Finite-size gap criteria for a qutrit chain with a matrix-product ground state

On an infinite chain with the states |0⟩, |1⟩, |2⟩, Ω has amplitudes ⋯A(s₁)A(s₂)⋯, where
A(0) = [[0,2], [2,0]]
A(1) = [[2,0], [0,3]]
A(2) = [[3,0], [0,−2]]
In H = Σhᵢ, each h projects 2 adjacent sites on the kernel of their density matrix in Ω. Bound the bulk gap Δ.

All bounds are rounded outwards (lower ones down, upper ones up). The percentage width comes from the printed bounds, as does the percentage after “at least”, which is rounded down.

The entries of A(s₁)A(s₂) give the 2-site states that occur in Ω:
(1,1): 4|00⟩ + 4|11⟩ + 6|12⟩ + 6|21⟩ + 9|22⟩
(1,2): 6|01⟩ − 4|02⟩ + 4|10⟩ + 6|20⟩
(2,1): 4|01⟩ + 6|02⟩ + 6|10⟩ − 4|20⟩
(2,2): 4|00⟩ + 9|11⟩ − 6|12⟩ − 6|21⟩ + 4|22⟩
They span 4 of 9 dimensions. Products of length 2 span all 2×2 matrices and 3 sites have exactly 4 zero-energy states. So on any longer stretch those differ only by their end indices, and Ω is the infinite chain's only one. The range of h is the orthogonal complement, spanned by these orthogonal vectors (squared norms in brackets):
φ₁ = |12⟩ − |21⟩ (2); φ₂ = 13|00⟩ − 4|11⟩ − 4|22⟩ (201); φ₃ = 12|11⟩ + 5|12⟩ + 5|21⟩ − 12|22⟩ (338)
φ₄ = 3|01⟩ − 2|02⟩ − 2|10⟩ − 3|20⟩ (26); φ₅ = 2|01⟩ + 3|02⟩ − 3|10⟩ + 2|20⟩ (26)

H² is H plus anticommutators, and only those of overlapping terms can be negative. Projectors obey {h₁,h₂} ≥ −c(h₁ + h₂), where c² is the largest eigenvalue x < 1 of h₁h₂. Its distinct blocks with such an x above 0, with the inner products of the unnormalized vectors:
φ₁|0⟩, φ₂|0⟩, φ₃|0⟩, φ₄|1⟩, φ₄|2⟩, φ₅|1⟩, φ₅|2⟩ against |0⟩φ₁, |0⟩φ₂, |0⟩φ₃, |1⟩φ₄, |2⟩φ₄, |1⟩φ₅, |2⟩φ₅: [[0,0,0,−3,2,2,3], [0,169,0,8,12,12,−8], [0,0,0,−39,26,−26,−39], [2,−12,26,−6,−9,−4,−6], [3,8,39,4,6,−6,−9], [−3,−8,39,−9,6,−6,4], [2,−12,−26,6,−4,−9,6]]; (161604x − 18769)(4x − 1)³(x − 1)³ = 0; x = 1/4
φ₁|1⟩, φ₁|2⟩, φ₂|1⟩, φ₂|2⟩, φ₃|1⟩, φ₃|2⟩, φ₄|0⟩, φ₅|0⟩ against |1⟩φ₁, |2⟩φ₁, |1⟩φ₂, |2⟩φ₂, |1⟩φ₃, |2⟩φ₃, |0⟩φ₄, |0⟩φ₅: [[−1,0,0,4,5,−12,0,0], [0,−1,−4,0,−12,−5,0,0], [0,4,16,0,−48,−20,39,26], [−4,0,0,16,−20,48,−26,39], [−5,12,−48,−20,169,0,0,0], [12,5,−20,48,0,169,0,0], [0,0,−26,−39,0,0,0,−13], [0,0,−39,26,0,0,−13,0]]; (40401x − 256)²(4x − 1)²(x − 1)⁴ = 0; x = 1/4
So c ≤ 1/2: H² ≥ (1 − 2c)H just fails.

Finite-size criteria. Let εₘ be the least nonzero level of m consecutive terms. Here ε₅ ≥ 0.2672, so for weights wⱼ the translates of (Σwⱼhⱼ)² sum to at least ε₅(Σwⱼ)²H/5, by Cauchy–Schwarz. That sum counts the products of terms n apart with weight qₙ = Σwⱼwⱼ₊ₙ. Compared with q₁H², it lacks only products of commuting terms, which are ≥ 0, and h² = h bounds its excess.
Knabe's flat weights: w = (1, 1, 1, 1, 1), q = (5, 4, 3, 2, 1), so 4H² + H ≥ (5²/5)·0.2672H, and Δ ≥ 0.084.
Gosset and Mozgunov's j(m + 1 − j): w = (5, 8, 9, 8, 5), q = (259, 224, 154, 80, 25), so 224H² + 35H ≥ (35²/5)·0.2672H, and Δ ≥ 0.136.

The transfer map E(X) = ΣA(s)XA(s)ᵀ is [[13,4], [4,13]] on X₁₁,X₂₂ and [[0,4], [4,0]] on X₁₂,X₂₁. From (x + 4)(x − 4)(x − 9)(x − 17) = 0 its top eigenvalue is λ = 17, with left eigenvector L = diag(1, 1) and right R = diag(1, 1). The next in modulus is 9, so the correlation length is 1.57.

Upper bound. Superpose, with phases zˣ = e^(ikx), the states in which site x has B in place of A, where B(0) = 2e₁₂, B(1) = 2e₁₁, B(2) = 3e₁₁ in matrix units eᵢⱼ. A term of H feels only the copies with B under it, and each φ with N ≠ 0 contributes:
φ | N = ⟨φ|BA + zAB⟩ | tr(N†LNR)/‖φ‖²
φ₂ | −52ze₁₁ + 52ze₂₂ | 5408/201
φ₄ | −26ze₁₂ | 26
φ₅ | 26ze₂₁ | 26
The sum 15860/201, over λ²tr(LR) = 578, is the energy per site: 0.13651 at k = 0. Less their component 1/2 along Ω, copies 0,1,2,3 sites apart overlap by 1/4, 9/68, 81/1156, 0.0371, and the Fourier sum of all overlaps is the squared norm per site, 13/16. So Δ ≤ 0.169. The single mode Σₓe^(ikx)(Oₓ − ⟨O⟩)Ω with O = |1⟩⟨2| and k = 0 gives 0.595. Optimizing B on 1, 2, 3, 4, 5 sites (8, 24, 72, 216, 648 parameters, 3 s) gives Δ ≤ 0.1681, 0.16504, 0.16496, 0.16495, 0.16495 at k = 0.

The lower bounds from each length follow. A semidefinite program also finds a γ for which H² − γH splits into positive m-term pieces and positive distant products, so Δ ≥ γ.
m | largest matrix | εₘ ≥ | Knabe | Gosset–Mozgunov | unknowns in the program | γ | seconds
2 | 14 | 1/2 | none | none | 9 | none | 0.01
3 | 41 | 0.3766 | 0.0649 | 0.106 | 144 | 0.152 | 0.07
4 | 122 | 0.3085 | 0.078 | 0.129 | 1521 | 0.16404 | 2
5 | 365 | 0.2672 | 0.084 | 0.136 | – | not run | 0.1

So 0.16404 ≤ Δ ≤ 0.16495, a width of 0.55% of the upper bound. The level ε₅ exceeds Δ by at least 61%.

Multiplying A(0) by t and rebuilding h gives these brackets, from γ on 4 terms and B on 4 sites:
t | correlation length | Δ
1/3 | 14.6 | 0.00233 to 0.00234
1/2 | 6.49 | 0.0117 to 0.0118
1 | 1.57 | 0.164 to 0.165
2 | 1.68 | 0.133 to 0.148
3 | 3.24 | 0.0315 to 0.0453